Bose–Bose mixture on the plane of coupled ladders at filling 1/2 + 1/2

Each site of the infinite plane of coupled ladders (a square lattice whose horizontal bonds are, column by column, rungs and links) holds any number of bosons a and b, with n = n_a + n_b. A site has 2 leg bonds, 1 rung bond and 1 link bond.
H = −Σ_leg K_ij − ¼ Σ_rung K_ij − 0.1 Σ_link K_ij + Σ u_i, with K_ij = a_i†a_j + ½b_i†b_j + h.c. and u = ¾n_a(n_a − 1) + ¾n_b(n_b − 1) + (9/8)n_a n_b.
Bound e, the lowest energy per site at mean density ⟨n_a⟩ = 1/2 and ⟨n_b⟩ = 1/2.

Bounds and percentage ranges are rounded outwards (lower ends down, upper ends up), and the tail's coefficients down. Gaps and other percentages come from the printed numbers.

Anderson's bound writes H as a sum of overlapping cluster Hamiltonians h, each at least its lowest level. A chemical potential handles the density: replacing u by v = u + 1.2n_a + 0.1n_b shifts e by 0.65. Each h conserves N = Σ n, so small N can be diagonalized (levels at or near the minimum are rounded down, to certified floors). For the tail of large N, h is bounded by a sum of one-site floors, since K_ij ≤ κ_i + κ_j with κ = n_a + ½n_b, and minimizing over the composition gives u ≥ (21/32)n² − ¾n. Of the coefficients of n_a and n_b, the lower is used for n.
A leg bond has h = −K₁₂ + (20/47)(v₁ + v₂). On |a, b⟩, |ab, 0⟩ (symmetrized) it is [26/47, −3/2; −3/2, 97/94]. For N = 0…4 the lowest levels, with their (N_a, N_b), are 0, −0.489 (1, 0), −0.7265 (1, 1), −0.692 (2, 1), −0.411 (2, 2). For whole n the floor is (105/376)n² − (38/47)n ≥ 0.6n − 1.7123 on each end, so h ≥ 0.6N − 3.4246, which is at least −0.4246 from N = 5 on.
A rung bond has 1/4 times the h of a leg bond.
A link bond has 0.1 times the h of a leg bond.
So e ≥ −0.65 − 0.7265 + 1/2 × (−0.1817) + 1/2 × (−0.0727) ≥ −1.504.

Trial states bound e from above. The best Gutzwiller product of one-site states that was found has probabilities P(0), P(1), … ≈ 0.280, 0.479, 0.204, 0.034, 0.003, <0.001, … with |⟨a⟩| = 0.69 and |⟨b⟩| = 0.68. From its unrounded amplitudes, on-site energy 0.417 and hopping −1.669 give e ≤ −1.252. Products of clusters of 2 sites, holding 1/2 of the leg bonds, give −1.264.

In the table, a cluster's bonds first have equal weights within a class, each with its share of its ends. Then each u, n_a, n_b and bond gets its own weight. The chemical potential is optimized for every entry. Sectors up to the listed N (lower for a row's smaller clusters) are certified one by one, on symmetric states, which hold the lowest level by Perron–Frobenius. Gaps from the reweighted bounds to −1.264 are relative to T = 1.67, the size of the hopping energy in the cluster product.
clusters | sites | N ≤ | states in the largest sector | e ≥ (equal) | e ≥ (reweighted) | gap | seconds
bonds | 2, 2, 2 | 18 | 50 | −1.504 | −1.504 | 14% | 2
pairs of adjacent bonds of one class + rung bonds + link bonds | 3, 2, 2 | 8 | 117 | −1.421 | −1.412 | 8.9% | 0.6
4-rings | 4, 4 | 10 | 784 | −1.401 | −1.398 | 8.0% | 3

Once averaged over the lattice's symmetries, a state has the same ⟨n⟩, ⟨u⟩ and ⟨K⟩ throughout each class, and reweighting exploits that. The optimum of the equally weighted 4-rings has these uncertified averages:
part | averages | its best share of the class's u or K
α: 4 sites of degree 2 | ⟨n⟩ = 1.00, ⟨u⟩ = 0.313 | 0.71
2 leg bonds α–α | ⟨K⟩ = 1.47 | 0.71
2 rung bonds α–α | ⟨K⟩ = 1.35 | 1.00
β: 4 sites of degree 2 | ⟨n⟩ = 1.00, ⟨u⟩ = 0.282 | 0.29
2 leg bonds β–β | ⟨K⟩ = 1.48 | 0.29
2 link bonds β–β | ⟨K⟩ = 1.11 | 1.00
After reweighting, ⟨u⟩ = 0.301 on sites, ⟨K⟩ = 1.47 on leg bonds, ⟨K⟩ = 1.29 on rung bonds and ⟨K⟩ = 1.29 on link bonds. Leaving the weights of n, of u or of the bonds unoptimized gives −1.399, −1.401 or −1.400. With all weights free, also making equivalent sites agree on every P(n) up to n = 4 adds nothing visible. Thus −1.398 ≤ e ≤ −1.264, and the Gutzwiller bound is too high by 0.71% to 8.8% of T.

With the hopping scaled by s, using reweighted 4-rings:
s | e ≥ | Gutzwiller e ≤
1/4 | −0.199 | −0.099
1/2 | −0.569 | −0.445
3/4 | −0.977 | −0.840
5/4 | −1.825 | −1.673
3/2 | −2.256 | −2.098
2 | −3.123 | −2.959
As e is concave in s, the true hopping energy at s = 1 is at least (−3.123 + 1.264)/1 = −1.859 and at most (−1.264 + 0.199)/0.75 = −1.42.